Bottom of the lowest band, from local energies, in an orthorhombic lattice with space group Pcca

A particle in the infinite continuum has H = −∇² + V, where

V = −4 C₁ − 5 C₂ − 3 C₃
C₁ = cos y
C₂ = cos x sin y sin z
C₃ = sin 2x sin y cos z

The coordinates are the phases bᵢ·r of the cell's reciprocal basis, so ∇² = ∂x² + 1.5∂y² + 2∂z², with energies in units of ħ²b₁²/2m. Reciprocal vectors G = (h, j, l) have integer entries, and |G|² = h² + 1.5j² + 2l². Bound the least energy E₀, which is measured from V's mean.

Bounds are rounded outwards (lower ones down, upper ones up). Percentages come from the printed numbers.

Term by term V ≥ −(4×1 + 5×1 + 3×1) = −12, and subdividing the cell proves V ≥ v = −6.47. To improve on E₀ ≥ −6.47, write H = (∇ + ∇S)†·(∇ + ∇S) + ε, with S real and periodic. Here ε = V + ∇²S − |∇S|² is the local energy of exp(−S). The first term is nonnegative and annihilates exp(−S), so min ε ≤ E₀ ≤ max ε (Barta).

Build S from C₁, C₂ and C₃. Each symmetrized wave C below has −∇²C = tC, so its coefficient in ∇Cᵢ·∇Cⱼ is that in CᵢCⱼ times (tᵢ + tⱼ − t)/2.

wave | t | size at most
C₁ | 1.5 | 1
C₂ | 4.5 | 1
C₃ | 7.5 | 1
C₄ = cos 2x | 4 | 1
C₅ = cos 2y | 6 | 1
C₆ = cos 2z | 8 | 1
C₇ = cos x sin 2y sin z | 9 | 1
C₈ = sin x sin 2z | 9 | 1
C₉ = cos 2x cos 2y | 10 | 1
C₁₀ = sin 2x sin 2y cos z | 12 | 1
C₁₁ = cos 2x cos 2z | 12 | 1
C₁₂ = cos 2y cos 2z | 14 | 1
C₁₃ = sin x cos 2y sin 2z | 15 | 1
C₁₄ = cos 4x | 16 | 1
C₁₅ = sin 3x sin 2z | 17 | 1
C₁₆ = cos 2x cos 2y cos 2z | 18 | 1
C₁₇ = cos 4x cos 2y | 22 | 1
C₁₈ = sin 3x cos 2y sin 2z | 23 | 1
C₁₉ = cos 4x cos 2z | 24 | 1
C₂₀ = cos 4x cos 2y cos 2z | 30 | 1

C₁² = 1/2 + (1/2) C₅, so |∇C₁|² = 3/4 − (3/4) C₅
C₁C₂ = (1/2) C₇, so ∇C₁·∇C₂ = −(3/4) C₇
C₁C₃ = (1/2) C₁₀, so ∇C₁·∇C₃ = −(3/4) C₁₀
C₂² = 1/8 + (1/8) C₄ − (1/8) C₅ − (1/8) C₆ − (1/8) C₉ − (1/8) C₁₁ + (1/8) C₁₂ + (1/8) C₁₆, so |∇C₂|² = 9/16 + (5/16) C₄ − (3/16) C₅ − (1/16) C₆ + (1/16) C₉ + (3/16) C₁₁ − (5/16) C₁₂ − (9/16) C₁₆
C₂C₃ = (1/8) C₈ − (1/8) C₁₃ + (1/8) C₁₅ − (1/8) C₁₈, so ∇C₂·∇C₃ = (3/16) C₈ + (3/16) C₁₃ − (5/16) C₁₅ + (11/16) C₁₈
C₃² = 1/8 − (1/8) C₅ + (1/8) C₆ − (1/8) C₁₂ − (1/8) C₁₄ + (1/8) C₁₇ − (1/8) C₁₉ + (1/8) C₂₀, so |∇C₃|² = 15/16 − (9/16) C₅ + (7/16) C₆ − (1/16) C₁₂ + (1/16) C₁₄ − (7/16) C₁₇ + (9/16) C₁₉ − (15/16) C₂₀

For S = s₁C₁ + s₂C₂ + s₃C₃, ε has mean −0.75 s₁² − 0.5625 s₂² − 0.9375 s₃², and its terms include C₁ times −4 − 1.5 s₁, C₂ times −5 − 4.5 s₂ and C₃ times −3 − 7.5 s₃.

The coefficients −8/3, −10/9 and −0.4 would make ∇²S cancel V. Tuned for a term-by-term estimate, S = −0.8 C₂ − 0.4 C₃ gives
ε = −0.51 − 4 C₁ − 1.4 C₂ − 0.2 C₄ + 0.21 C₅ − 0.03 C₆ − 0.12 C₈ − 0.04 C₉ − 0.12 C₁₁ + 0.21 C₁₂ − 0.12 C₁₃ − 0.01 C₁₄ + 0.2 C₁₅ + 0.36 C₁₆ + 0.07 C₁₇ − 0.44 C₁₈ − 0.09 C₁₉ + 0.15 C₂₀.
The waves add up to at most 7.770 in size, so E₀ ≥ −8.28, which is no better than v.

Tuned for the true minimum, S = −0.87 C₁ − 0.69 C₂ − 0.28 C₃ gives
ε = −0.90898125 − 2.695 C₁ − 1.895 C₂ − 0.9 C₃ − 0.14878125 C₄ + 0.70104375 C₅ − 0.00454375 C₆ + 0.90045 C₇ − 0.07245 C₈ − 0.02975625 C₉ + 0.3654 C₁₀ − 0.08926875 C₁₁ + 0.15368125 C₁₂ − 0.07245 C₁₃ − 0.0049 C₁₄ + 0.12075 C₁₅ + 0.26780625 C₁₆ + 0.0343 C₁₇ − 0.26565 C₁₈ − 0.0441 C₁₉ + 0.0735 C₂₀.
At (0, 0, π/2), ε ≈ −3.41, and subdivision proves −3.42 ≤ ε ≤ 3.3 everywhere.

Since min ε is concave in S, it can be maximized numerically, and then proved by subdivision. The listed waves join S in order of their terms' sizes in the last ε above. The shortfall is measured from the upper end of −2.7922 ≤ E₀ ≤ −2.7921, which Ritz's method and a Schur complement give in 481 fully symmetric functions (the ground state is positive, so it has that symmetry).

waves in S | rounded coefficients of C₁, C₂, C₃ | E₀ ≥ | relative shortfall | time
C₁, C₂ and C₃ | −0.87, −0.69, −0.28 | −3.409 | 22% | 0.2 s
+ C₅, C₇ | −1.0, −0.70, −0.28 | −3.375 | 21% | 0.4 s
+ C₁₀, C₁₆, C₁₈ | −1.1, −0.81, −0.31 | −3.088 | 11% | 0.5 s
+ C₄, C₁₁, C₁₂, C₁₅, C₂₀ | −1.2, −0.85, −0.33 | −2.978 | 6.7% | 0.6 s
+ C₆, C₈, C₉, C₁₃, C₁₄, C₁₇, C₁₉ | −1.2, −0.84, −0.34 | −2.912 | 4.3% | 0.8 s
+ 20 more from the previous row's ε | −1.3, −0.92, −0.35 | −2.830 | 1.4% | 1.4 s

Add one wave to C₁, C₂ and C₃ and optimize again, for six of the 17 others. C₅ with a rounded coefficient of 0.028 gives E₀ ≥ −3.384 (removing 4.1% of the shortfall), C₁₂ with 0.015 gives −3.299 (18%) and C₁₆ with 0.017 gives −3.280 (21%). C₇, C₁₀ and C₁₈ each remove little or nothing.

Second-order perturbation theory gives −4²×(1/2)/1.5 − 5²×(1/8)/4.5 − 3²×(1/8)/7.5 ≈ −6.178, which is provably too low, by about 121% of |E₀|.